The saturation field of the spin-½ Heisenberg diamond chain

Each cell n ∈ ℤ has spins aₙ, bₙ and cₙ of length ½ (ħ = 1), and

H = H₀ − h Sᶻ_total, with H₀ = Σₙ [aₙ·bₙ + aₙ·cₙ + bₙ·aₙ₊₁ + cₙ·aₙ₊₁ + 0.5 bₙ·cₙ].

Bracket h_sat, the least h at which the polarized state is a ground state.

Upper bounds are rounded up, after adding a tiny safety margin.

The polarized state has ⟨H₀⟩ = 4 × 1/4 + 0.5 × 1/4 = 1.125 per cell. A magnon (one spin lowered by a step) of momentum k costs an eigenvalue of h + T, where the Hermitian matrix T has

T_aa = −2, T_bb = −1.25, T_cc = −1.25, T_ab = 0.5 (1 + e^(−ik)), T_ac = 0.5 (1 + e^(−ik)), T_bc = 0.25.

With u = cos k, det(h + T) = (h − 1.5)(h² − 3h − u + 1). This is h(h − 3)(h − 1.5) at k = 0 and (h − 2)(h − 1)(h − 1.5) at k = π. Over all k, the largest root in h occurs at k = 0. Below it a magnon lowers the energy, so h_sat ≥ h₁ = 3, where det(h + T) = −1.5(u − 1).

For each spin let ν = ½ − Sᶻ and β = S⁺. Then, summing the quadratic form over sites, H = const + β†(h + T)β + V, with

V = Σₙ [ν(aₙ)ν(bₙ) + ν(aₙ)ν(cₙ) + ν(bₙ)ν(aₙ₊₁) + ν(cₙ)ν(aₙ₊₁) + 0.5 ν(bₙ)ν(cₙ)].

At h = 3, with |A|² = A†A, β†(h + T)β = Σₙ [(1/28) |2a⁺ₙ + 7b⁺ₙ + c⁺ₙ + 2a⁺ₙ₊₁|² + (3/28) |a⁺ₙ + 4c⁺ₙ + a⁺ₙ₊₁|² + (1/4) |a⁺ₙ − a⁺ₙ₊₁|²]. Every part is nonnegative at h₁, so h_sat = h₁ exactly.

For comparison, H is the sum of the translates of

K = a₁·b₁ + a₁·c₁ + b₁·a₂ + c₁·a₂ + (1/2) b₁·c₁ − h[(1/2) (aᶻ₁ + aᶻ₂) + bᶻ₁ + cᶻ₁],

whose polarized state lies below all its states with 1, 2, 3 and 4 magnons beyond h ≈ 3.00000, 2.434, 0.900 and 0.000, so h_sat ≤ 3.00001.

With coupling g on bₙ·cₙ, the cluster c₁…b₃ confirms each h₁ as h_sat to 0.00001:

g | h₁ | reached at
−0.5 | 3 | k = 0
0.25 | 3 | k = 0
0.75 | 3 | k = 0
1 | 3 | k = 0
1.5 | 3 | k = 0
2 | 3 | every k